H in a slab of width 4 and in a magnetic field of 2: a two-sided bound from Temple's inequality, and the terms that raise the lower bound

An electron moves at distance r from a nucleus of charge 1 fixed at the origin. A magnetic field of strength 2 is parallel to z. In the symmetric gauge, and with spin left out, it adds 2²/8 times the squared distance from the axis. A hard wall confines it to −1 ≤ z ≤ 3. E is the lowest level with angular momentum 0 about the z axis. In atomic units
  H = −∇²/2 + V, with V = (r² − z²)/2 − 1/r.
The task is to bound E from both sides, without a basis set. Proved bounds are rounded outwards at each step, starting from unrounded values. The window and the final percentages come from the printed energies, and a number after “at most” is rounded up.

The configurations are |z| ≤ r with −1 ≤ z ≤ 3. The lowest state is unique and has no nodes, so it is a function of r and z. With Δ = ∇²,
  |∇r|² = 1, |∇z|² = 1, ∇r·∇z = z/r, Δr = 2/r, Δz = 0.

Let E₁ be the next level among states of this form, or the start of their continuum if there is none. On these states (H − E)(H − E₁) ≥ 0, as no level lies between. For a trial state with mean ⟨H⟩ < E₁ and variance σ² = ⟨H²⟩ − ⟨H⟩², that gives
  ⟨H⟩ − σ²/(E₁ − ⟨H⟩) ≤ E ≤ ⟨H⟩ (Temple's inequality).
E₁ may be replaced by a proved lower bound that is still above ⟨H⟩, but not by a variational estimate, which is too high. So first bound E₁ from below.

Leaving out the wall can only lower each level. Share the kinetic energy between K = −κ∇²/2 − 1/r and L = −η²∇²/2 + (r² − z²)/2, with κ + η² = 1.
Take K first. This is hydrogen-like, with levels −1/(2κn²), and among all states with this angular momentum about the axis there is one with n = 1 below those with n = 2. So its two lowest levels are at least K₀ = −1/(2κ) and K₁ = −1/(8κ).
Now take L. This is an oscillator with frequencies η across the axis and 0 along it. Motion along the axis is free, so the spectrum is continuous from its lowest point. So its two lowest levels are at least L₀ = η and L₁ = η.
By Weyl's inequality, E₁ is at least K₁ + L₀ and at least K₀ + L₁. Scan η from 0 to 0.95 in steps of 0.05. Some of the results, including the best, are:
  η | K₁ + L₀ | K₀ + L₁
  0 | −0.13 | −0.50
  0.3 | 0.16 | −0.25
  0.6 | 0.40 | −0.19
  0.9 | 0.24 | −1.74
  0.75 | 0.46 | −0.40
The best is η = 0.75, which proves E₁ ≥ 0.46.

So use E₁ ≥ 0.46. Now take ψ = wP exp(−S), where w = 3 + 2z − z² vanishes on the wall. For any function g,
  H(g exp(−S)) = (Wg + ∇S·∇g − Δg/2) exp(−S), with W = V + ΔS/2 − |∇S|²/2.
The variance is the mean square of Hψ/ψ − ⟨H⟩, the deviation of the local energy. Each round shows how much of it lies in a few regions, but chooses its term by scanning a fixed list of 18 terms for P and 3 for S. A constant in a denominator is tried at two values, and the better is used. Terms are ranked by the lower bound that they give. The best term, one of the next four, the one with the lowest ⟨H⟩ and a few drawn at random are shortlisted and optimized more thoroughly, and the best of them is kept. A large variational calculation, which is no part of the proof, is done first to set the regions and the constants, to measure gains and to judge when to stop.
The tables below are only computed. Those of the shortlists use unrounded values, and leave out near-ties with the best. For each state that is kept, P is optimized again after S is rounded, and ⟨H⟩ and σ² are enclosed by quadrature with rigorous error bounds.

Start with S = 1.43r and P = 1.
Then ⟨H⟩ ≈ 0.3389 and σ² ≤ 0.806. Temple's correction is at most 0.806/0.121 ≤ 6.67, which proves −6.34 ≤ E ≤ 0.339.

Round 1. Of four regions, which may overlap, those with the most variance are:
  region | probability | share of σ² | mean deviation there
  r < 0.36 | 9% | 33% | 0.9
  r > 1.8 | 10% | 30% | 0.9
  z < −0.35 | 5% | 25% | −1.4
With all the parameters optimized again for each shortlisted term:
  term | its coefficient | ⟨H⟩ | σ² | lower bound
  z³/r in P | 0.25 | 0.317 | 0.765 | −5.04
  r² − z² in S | 0.35 | 0.221 | 0.0888 | −0.15
  z²/(0.5 + r) in P | 0.78 | 0.291 | 0.530 | −2.86
  z in S | 0.076 | 0.340 | 0.788 | −6.23
Keep r² − z² in S. Rounded, S = 0.87r + 0.35(r² − z²) and P = 1.
Then ⟨H⟩ ≈ 0.2208 and σ² ≤ 0.0888. Temple's correction is at most 0.0888/0.239 ≤ 0.372, which proves −0.152 ≤ E ≤ 0.221.

Round 2. Of four regions, which may overlap, those with the most variance are:
  region | probability | share of σ² | mean deviation there
  r < 0.36 | 7% | 21% | −0.25
  r > 1.8 | 8% | 6% | −0.01
  z < −0.35 | 5% | 50% | −0.70
With all the parameters optimized again for each shortlisted term:
  term | its coefficient | ⟨H⟩ | σ² | lower bound
  r² in P | 0.18 | 0.2302 | 0.0612 | −0.036
  r³ in P | 0.042 | 0.2263 | 0.0740 | −0.090
  1/(3 + r + z) in P | −61 | 0.2017 | 0.0144 | 0.146
  z³/r in P | no gain (meaning under about 1% of what is left to gain)
Keep 1/(3 + r + z) in P. Rounded, S = 0.58r + 0.4(r² − z²) and P = 1 − 70/(3 + r + z).
Then ⟨H⟩ ≈ 0.20150 and σ² ≤ 0.0146. Temple's correction is at most 0.0146/0.258 ≤ 0.0566, which proves 0.1448 ≤ E ≤ 0.2015.

Round 3. Of four regions, which may overlap, those with the most variance are:
  region | probability | share of σ² | mean deviation there
  r > 1.8 | 6% | 24% | −0.12
  z < −0.35 | 8% | 41% | −0.02
  z > 1.4 | 6% | 23% | −0.16
With all the parameters optimized again for each shortlisted term:
  term | its coefficient | ⟨H⟩ | σ² | lower bound
  z/(2 + r) in P | −0.78 | 0.20029 | 0.0115 | 0.1559
  r in P | −0.74 | 0.19917 | 0.00900 | 0.1647
  z²/(2 + r) in P | −2.1 | 0.19941 | 0.00908 | 0.1646
  1/(2 + r²) in P | −4.7 | 0.19954 | 0.00750 | 0.1707
  1/(0.5 + r) in P | −0.97 | 0.19982 | 0.00821 | 0.1683
Keep 1/(2 + r²) in P, although r in P gives a lower ⟨H⟩. Rounded, S = 0.62r + 0.42(r² − z²) and P = 1 + 40/(3 + r + z) − 4.4/(2 + r²).
Then ⟨H⟩ ≈ 0.19956 and σ² ≤ 0.00759. Temple's correction is at most 0.00759/0.260 ≤ 0.0292, which proves 0.1703 ≤ E ≤ 0.1996.

Round 4. Of four regions, which may overlap, those with the most variance are:
  region | probability | share of σ² | mean deviation there
  r > 1.8 | 7% | 31% | −0.08
  z < −0.35 | 8% | 56% | 0.03
  z > 1.4 | 7% | 29% | −0.05
With all the parameters optimized again for each shortlisted term:
  term | its coefficient | ⟨H⟩ | σ² | lower bound
  z⁴ in P | 0.028 | 0.19897 | 0.00516 | 0.1792
  1/(0.5 + r + z) in P | 0.13 | 0.19946 | 0.00728 | 0.1715
  1/(0.5 + r) in P | 1.3 | 0.19948 | 0.00691 | 0.1730
  r³ in P | 0.060 | 0.19916 | 0.00563 | 0.1776
Keep z⁴ in P. Rounded, S = 0.62r + 0.42(r² − z²) and P = 1 + 40/(3 + r + z) − 4.3/(2 + r²) + 0.03z⁴.
Then ⟨H⟩ ≈ 0.19896 and σ² ≤ 0.00524. Temple's correction is at most 0.00524/0.261 ≤ 0.0201, which proves 0.1788 ≤ E ≤ 0.1990.

Round 5. Of four regions, which may overlap, those with the most variance are:
  region | probability | share of σ² | mean deviation there
  r < 0.36 | 8% | 2% | −0.003
  r > 1.8 | 7% | 5% | −0.025
  z < −0.35 | 8% | 77% | 0.03
With all the parameters optimized again for each shortlisted term:
  term | its coefficient | ⟨H⟩ | σ² | lower bound
  r²z² in P | no gain
  z/(2 + r) in P | −1.3 | 0.19902 | 0.00483 | 0.1805
  1/(0.5 + r + z) in P | 0.10 | 0.19893 | 0.00500 | 0.1798
  z³/r in P | −0.15 | 0.19896 | 0.00363 | 0.1851
Keep z³/r in P, although 1/(0.5 + r + z) in P gives a lower ⟨H⟩. Rounded, S = 0.64r + 0.43(r² − z²) and P = 1 + 20/(3 + r + z) − 3/(2 + r²) + 0.03z⁴ − 0.15z³/r.
Then ⟨H⟩ ≈ 0.19897 and σ² ≤ 0.00371. Temple's correction is at most 0.00371/0.261 ≤ 0.0143, which proves 0.1846 ≤ E ≤ 0.1990.

Round 6. Of four regions, which may overlap, those with the most variance are:
  region | probability | share of σ² | mean deviation there
  r > 1.8 | 7% | 18% | −0.065
  z < −0.35 | 8% | 69% | 0.05
  z > 1.4 | 7% | 11% | −0.054
With all the parameters optimized again for each shortlisted term:
  term | its coefficient | ⟨H⟩ | σ² | lower bound
  rz in P | 0.10 | 0.19878 | 0.00322 | 0.1865
  r in P | 1.2 | 0.19875 | 0.00306 | 0.1870
  r² in P | 0.14 | 0.19877 | 0.00282 | 0.1880
Keep r² in P, although r in P gives a lower ⟨H⟩. Rounded, S = 0.65r + 0.45(r² − z²) and P = 1 + 20/(3 + r + z) − 2.4/(2 + r²) + 0.025z⁴ − 0.2z³/r + 0.14r².
Then ⟨H⟩ ≈ 0.19877 and σ² ≤ 0.00288. Temple's correction is at most 0.00288/0.261 ≤ 0.0111, which proves 0.1876 ≤ E ≤ 0.1988.
In one more round, the best term closes less than a fifth of the gap from the last table's best bound to the large calculation's E, so stop here.

The window is 0.011 wide. The large variational calculation gives E ≈ 0.1985 and E₁ ≤ 1.34 (computed). So 97% of the window lies below E, and a better bound on E₁ could cut Temple's correction by at most 78%.